A sum of squares for the XY model on a graph of six sites and six bonds

Each site has a spin ½ with Pauli matrices X, Y, Z, and a string is a product of these. Enclose the lowest eigenvalue E₀ of
  (a) H = 3X₁X₂ + 3X₁X₃ + 3X₂X₄ + 3X₃X₅ + 3X₄X₅ + 3X₄X₆ + Y₁Y₂ + Y₁Y₃ + Y₂Y₄ + Y₃Y₅ + Y₄Y₅ + Y₄Y₆
  (b) H = X₁X₂ + X₁X₃ + X₂X₄ + X₃X₅ + X₄X₅ + X₄X₆ + 4Y₁Y₂ + 4Y₁Y₃ + 4Y₂Y₄ + 4Y₃Y₅ + 4Y₄Y₅ + 4Y₄Y₆

Bounds are rounded outwards (lower ones down, upper ones up). Unless stated otherwise, percentages come from the rounded numbers as printed.

(a) Giving each term its own lowest eigenvalue, E₀ ≥ −24. The aim is to write the energy as a constant plus squares A†A, whose means cannot be negative. H is unchanged by the site permutation (1 3)(2 5). Average the ground state over the group that this generates, and write ≃ between operators that then have equal means. Then H ≃ 6X₁X₂ + 3X₁X₃ + 6X₂X₄ + 3X₄X₆ + 2Y₁Y₂ + Y₁Y₃ + 2Y₂Y₄ + Y₄Y₆. In A†A, two strings with real coefficients leave a cross term only if they commute, and a relative factor i reverses that. Take
  A₁ = 6 + 3X₁X₃ + 3X₄X₅ + 3Y₁Y₂ + 2iZ₁X₂Y₃ − 3X₁X₄
    A₁†A₁ = 76 + 36X₁X₃ + 36X₄X₅ + 36Y₁Y₂ − 36X₁X₄ + 18X₁X₃X₄X₅ − 18X₃X₄ + 18Y₁Y₂X₄X₅ − 18X₁X₅ − 12Y₁X₂Y₃X₄ ≃ 76 + 36X₁X₃ + 36X₂X₄ + 36Y₁Y₂ − 54X₁X₄ + 18X₁X₂X₃X₄ + 18Y₁Y₂X₄X₅ − 18X₁X₅ − 12Y₁X₂Y₃X₄
  A₂ = 4 + 3X₄X₆ + 2Y₄Y₅
    A₂² = 29 + 24X₄X₆ + 16Y₄Y₅ ≃ 29 + 24X₄X₆ + 16Y₂Y₄
  A₃ = 2X₁X₃ − 3X₄X₅ + 2Y₁Y₂ − 2iZ₄X₅Y₆ + 2X₁X₅
    A₃†A₃ = 25 − 12X₁X₃X₄X₅ + 8X₃X₅ − 12Y₁Y₂X₄X₅ + 12Y₄Y₆ − 12X₁X₄ ≃ 25 − 12X₁X₂X₃X₄ + 8X₁X₂ − 12Y₁Y₂X₄X₅ + 12Y₄Y₆ − 12X₁X₄
  A₄ = 3 + 3X₁X₂ + 2X₂X₄ + iZ₁X₂Y₃ + 2X₁X₄
    A₄†A₄ = 27 + 26X₁X₂ + 24X₂X₄ + 24X₁X₄ + 6Y₁Y₃ + 4Y₁X₂Y₃X₄
  A₅ = 1 + X₁X₂ + X₁X₃ + X₂X₃
    A₅² = 4 + 4X₁X₂ + 4X₁X₃ + 4X₂X₃ ≃ 4 + 4X₁X₂ + 4X₁X₃ + 4X₁X₅
Let W = 4A₁†A₁ + 9A₂² + 6A₃†A₃ + 12A₄†A₄ + 18A₅², and compare it with the energy term by term:
operator | coefficient in W | in 72H
X₁X₂ | 6·8 + 12·26 + 18·4 = 432 | 432
X₁X₃ | 4·36 + 18·4 = 216 | 216
X₂X₄ | 4·36 + 12·24 = 432 | 432
X₄X₆ | 9·24 = 216 | 216
Y₁Y₂ | 4·36 = 144 | 144
Y₁Y₃ | 12·6 = 72 | 72
Y₂Y₄ | 9·16 = 144 | 144
Y₄Y₆ | 6·12 = 72 | 72
X₁X₄ | 4·(−54) + 6·(−12) + 12·24 = 0 | 0
X₁X₂X₃X₄ | 4·18 + 6·(−12) = 0 | 0
Y₁Y₂X₄X₅ | 4·18 + 6·(−12) = 0 | 0
X₁X₅ | 4·(−18) + 18·4 = 0 | 0
Y₁X₂Y₃X₄ | 4·(−12) + 12·4 = 0 | 0
1 | 4·76 + 9·29 + 6·25 + 12·27 + 18·4 = 1111 | 0
So 72H ≃ W − 1111. As ⟨W⟩ ≥ 0, E₀ ≥ −1111/72 ≥ −15.4306.

For an upper bound, take these blocks side by side (unnormalized, with Z = 1 on ↑):
  2|↑↑⟩ + 3|↑↓⟩ − 3|↓↑⟩ − 2|↓↓⟩ on sites 1 and 2, with ⟨X₁⟩ = −12/13, ⟨Y₁⟩ = ⟨Y₂⟩ = 0, ⟨X₂⟩ = 12/13, ⟨X₁X₂⟩ = −1, ⟨Y₁Y₂⟩ = −5/13
  2|↑↑⟩ − 3|↑↓⟩ + 3|↓↑⟩ − 2|↓↓⟩ on sites 3 and 5, with ⟨X₃⟩ = 12/13, ⟨Y₃⟩ = ⟨Y₅⟩ = 0, ⟨X₅⟩ = −12/13, ⟨X₃X₅⟩ = −1, ⟨Y₃Y₅⟩ = −5/13
  |↑↓⟩ − |↓↑⟩ on sites 4 and 6, with ⟨X₄⟩ = ⟨Y₄⟩ = 0, ⟨X₄X₆⟩ = ⟨Y₄Y₆⟩ = −1
A term's mean is the product of its parts' means in the blocks. This gives ⟨H⟩ = 3·(−1) + 3·(−12/13)·(12/13) + 3·(−1) + 3·(−1) − 5/13 − 5/13 − 1 = −2252/169 ≤ −13.3254.

Hence −15.4306 ≤ E₀ ≤ −13.3254, a gap of 16% of the trial energy's depth below the spectrum's mean (at 0). Numerically (uncertified) E₀ ≈ −14.4295, so the upper bound has 52% of the slack. Of the unrounded lower bound's slack in the ground state, in shares rounded to add up, the squares in turn hold 33%, 43%, 12%, 11%, 1%.

(b) Term by term, E₀ ≥ −30. Average as before. Then H ≃ 2X₁X₂ + X₁X₃ + 2X₂X₄ + X₄X₆ + 8Y₁Y₂ + 4Y₁Y₃ + 8Y₂Y₄ + 4Y₄Y₆. Take
  A₁ = 9 + X₁X₂ + 5Y₁Y₂ + 3Y₁Y₃ + 5Y₂Y₄ − iZ₁Y₂X₃ + Y₁Y₄ − 3Y₃Y₄
    A₁†A₁ = 152 + 18X₁X₂ + 100Y₁Y₂ + 48Y₁Y₃ + 100Y₂Y₄ + 50Y₁Y₄ − 48Y₃Y₄ − 10Z₁Z₂ − 6X₁X₂Y₃Y₄ + 10X₁X₃ + 2X₁Y₂X₃Y₄ + 6Z₁Y₂Z₃Y₄ ≃ 152 + 18X₁X₂ + 100Y₁Y₂ + 48Y₁Y₃ + 100Y₂Y₄ + 2Y₁Y₄ − 10Z₁Z₂ − 6X₁X₂Y₃Y₄ + 10X₁X₃ + 2X₁Y₂X₃Y₄ + 6Z₁Y₂Z₃Y₄
  A₂ = X₁X₃ − Y₄Y₅ + iZ₁Y₂X₃ − Y₃Y₄
    A₂†A₂ = 4 − 2X₁X₃Y₄Y₅ + 2Y₁Y₂ + 2Y₃Y₅ − 2Z₁Y₂Z₃Y₄ ≃ 4 − 2X₁Y₂X₃Y₄ + 4Y₁Y₂ − 2Z₁Y₂Z₃Y₄
  A₃ = 2 + X₂X₄ + 2Y₄Y₆
    A₃² = 9 + 4X₂X₄ + 8Y₄Y₆
Let W = 7A₁†A₁ + 5A₂†A₂ + 45A₃²:
operator | in W | in 90H
X₁X₂ | 7·18 = 126 | 180
X₁X₃ | 7·10 = 70 | 90
X₂X₄ | 45·4 = 180 | 180
X₄X₆ | 0 | 90
Y₁Y₂ | 7·100 + 5·4 = 720 | 720
Y₁Y₃ | 7·48 = 336 | 360
Y₂Y₄ | 7·100 = 700 | 720
Y₄Y₆ | 45·8 = 360 | 360
Y₁Y₄ | 7·2 = 14 | 0
Z₁Z₂ | 7·(−10) = −70 | 0
X₁X₂Y₃Y₄ | 7·(−6) = −42 | 0
X₁Y₂X₃Y₄ | 7·2 + 5·(−2) = 4 | 0
Z₁Y₂Z₃Y₄ | 7·6 + 5·(−2) = 32 | 0
1 | 7·152 + 5·4 + 45·9 = 1489 | 0
So 90H ≃ W − 1489 + 54X₁X₂ + 20X₁X₃ + 90X₄X₆ + 24Y₁Y₃ + 20Y₂Y₄ − 14Y₁Y₄ + 70Z₁Z₂ + 42X₁X₂Y₃Y₄ − 4X₁Y₂X₃Y₄ − 32Z₁Y₂Z₃Y₄. As ⟨W⟩ ≥ 0 and no string's mean exceeds 1 in size, E₀ ≥ (−1489 − 54 − 20 − 90 − 24 − 20 − 14 − 70 − 42 − 4 − 32)/90 = −1859/90 ≥ −20.6556.

For an upper bound, take these blocks side by side:
  3i|↑↑⟩ − 4|↑↓⟩ + 4|↓↑⟩ + 3i|↓↓⟩ on sites 1 and 2, with ⟨X₁⟩ = ⟨X₂⟩ = 0, ⟨Y₁⟩ = −24/25, ⟨Y₂⟩ = 24/25, ⟨X₁X₂⟩ = −7/25, ⟨Y₁Y₂⟩ = −1
  −3i|↑↑⟩ − 4|↑↓⟩ + 4|↓↑⟩ − 3i|↓↓⟩ on sites 3 and 5, with ⟨X₃⟩ = ⟨X₅⟩ = 0, ⟨Y₃⟩ = 24/25, ⟨Y₅⟩ = −24/25, ⟨X₃X₅⟩ = −7/25, ⟨Y₃Y₅⟩ = −1
  |↑↓⟩ − |↓↑⟩ on sites 4 and 6, with ⟨X₄⟩ = ⟨Y₄⟩ = 0, ⟨X₄X₆⟩ = ⟨Y₄Y₆⟩ = −1
This gives ⟨H⟩ = −7/25 − 7/25 − 1 + 4·(−1) + 4·(−24/25)·(24/25) + 4·(−1) + 4·(−1) = −17.2464.

Hence −20.6556 ≤ E₀ ≤ −17.2464, a gap of 20% of the trial energy's depth below the spectrum's mean (at 0). Numerically E₀ ≈ −18.3370, so the lower bound has 68% of the slack. The squares hold 7%, under 1%, 15%, and the leftover terms 78%.